Lowest level of a polyomino of 13 squares with repulsive, free and hard walls

A B · · ·
C D E · ·
F G H I J
K L M · ·

In the union of these 13 unit squares, a particle has the energy ∫|∇ψ|² + ∮αψ², so that ∂ψ/∂n + αψ = 0 on the boundary. Here α = ∞ (hard, ψ = 0) along the left of ACFK; α = 0 (free, or Neumann) along the right of B and the right of E; and α = 0.5 on every other wall. Bound the lowest eigenvalue λ, in the continuum. How does λ respond to a change of one wall?

Bounds are rounded outwards (lower ones down, upper ones up). Gaps come from the printed bounds.

Along a straight run of squares, the energy per unit probability is at least the lowest level of an interval with the same length and end coefficients.

direction | runs | length | α at the ends | level ≥
along x | AB | 2 | 0, ∞ | 0.6168
along x | CDE | 3 | 0, ∞ | 0.2741
along x | FGHIJ | 5 | 0.5, ∞ | 0.2266
along x | KLM | 3 | 0.5, ∞ | 0.5254
along y | ACFK, BDGL | 4 | 0.5, 0.5 | 0.1850
along y | EHM | 3 | 0.5, 0.5 | 0.2644
along y | I, J | 1 | 0.5, 0.5 | 0.9219

No square's two runs are cheaper than F's, so slicing gives λ ≥ 0.4116.

From above, try a piecewise bilinear ψ with these corner values:

 0  8 11  ·  ·  ·
 0 11 16 17  ·  ·
 0 13 20 18 10  6
 0 12 18 16 10  6
 0  9 13 11  ·  ·

Summed over A to M, ∫|∇ψ|² = (564 + 196 + 874 + 274 + 48 + 940 + 268 + 48 + 304 + 96 + 684 + 250 + 174)/6 = 2360/3 and ∫ψ² = (1092 + 4858 + 1732 + 8236 + 11364 + 1876 + 9064 + 11688 + 6712 + 2352 + 1332 + 6208 + 7656)/36 = 37085/18. The integral of ψ² is 4208/3 where α = 0.5. So λ ≤ 26784/37085 ≤ 0.7223.

Hersch's method gives each shared edge its own number p, and adds p∫ψ² over that edge to the energy on one side and −p∫ψ² on the other, which changes nothing in total. Each square then separates into intervals with these Robin coefficients at their ends (α at walls), and λ is at least the lowest square's level. The table gives each interval's two coefficients and its ground state, with rounded constants and coordinates measured within the square, and adds up the exact levels, each rounded down.

square | x ends: ground state | y ends: ground state | level ≥
A | (∞, −0.809): sin(0.743x) | (−0.237, 0.5): cos(0.364y + 0.58) | 0.5515 + 0.1327 = 0.6842
B | (0.809, 0): cos(0.794(1−x)) | (−0.296, 0.5): sin(0.229(1−y) + 0.43) | 0.6311 + 0.0524 = 0.6835
C | (∞, −0.828): sin(0.706x) | (−0.032, 0.237): cos(0.430y + 0.074) | 0.4985 + 0.1846 = 0.6831
D | (0.828, −0.147): cos(0.673x − 0.89) | (−0.035, 0.296): cos(0.480y + 0.073) | 0.4531 + 0.2302 = 0.6833
E | (0.147, 0): cos(0.374(1−x)) | (0.105, 0.5): cos(0.737y − 0.14) | 0.1400 + 0.5436 = 0.6836
F | (∞, −0.837): sin(0.688x) | (0.189, 0.032): cos(0.460y − 0.39) | 0.4733 + 0.2112 = 0.6845
G | (0.837, −0.155): cos(0.669x − 0.90) | (0.213, 0.035): cos(0.485y − 0.41) | 0.4473 + 0.2356 = 0.6829
H | (0.155, 0.49): cos(0.767x − 0.20) | (0.227, −0.105): cos(0.307y − 0.64) | 0.5890 + 0.0943 = 0.6833
I | (−0.49, 0.492): sinh(0.489(1−x) + 2.9) | (0.5, 0.5): cos(0.960y − 0.48) | −0.2390 + 0.9219 = 0.6829
J | (−0.492, 0.5): sinh(0.487(1−x) + 2.2) | (0.5, 0.5): cos(0.960y − 0.48) | −0.2374 + 0.9219 = 0.6845
K | (∞, −0.832): sin(0.698x) | (0.5, −0.189): cos(0.443y − 0.85) | 0.4873 + 0.1959 = 0.6832
L | (0.832, −0.099): cos(0.721x − 0.86) | (0.5, −0.213): cos(0.406y − 0.89) | 0.5191 + 0.1645 = 0.6836
M | (0.099, 0.5): cos(0.733x − 0.13) | (0.5, −0.227): cos(0.382y − 0.92) | 0.5371 + 0.1460 = 0.6831

Hence λ ≥ 0.6829, set by G and I. Subdividing tightens this. Each row below uses the optimal p on its grid for the lower bound, and Rayleigh–Ritz with piecewise biquadratic functions for the upper one. Graded parts grow as 1:3:5:… from both ends.

parts per side | numbers p | functions | lower | upper | gap/upper | time
1 | 17 | 62 | 0.6834 | 0.6881 | 0.68% | 9 ms
2 equal | 86 | 228 | 0.6849 | 0.6873 | 0.35% | 20 ms
4 graded | 380 | 872 | 0.68628 | 0.68692 | 0.093% | 40 ms
8 graded | 1592 | 3408 | 0.68667 | 0.68685 | 0.026% | 0.1 s
16 graded | 6512 | 13472 | 0.686788 | 0.686832 | 0.0064% | 0.7 s

With a single wall changed, the same two methods give these enclosures of λ, for seven of the ten walls.

wall | α | lower | upper
left of ACFK | ∞ → 0 | 0.2797 | 0.2799
right of B | 0 → ∞ | 0.8064 | 0.8131
right of E | 0 → ∞ | 0.9483 | 0.9555
top of IJ | 0.5 → 0 | 0.6013 | 0.6014
bottom of KLM | 0.5 → 0 | 0.5798 | 0.5800
right of J | 0.5 → 0 | 0.6709 | 0.6711
right of M | 0.5 → 0 | 0.6342 | 0.6344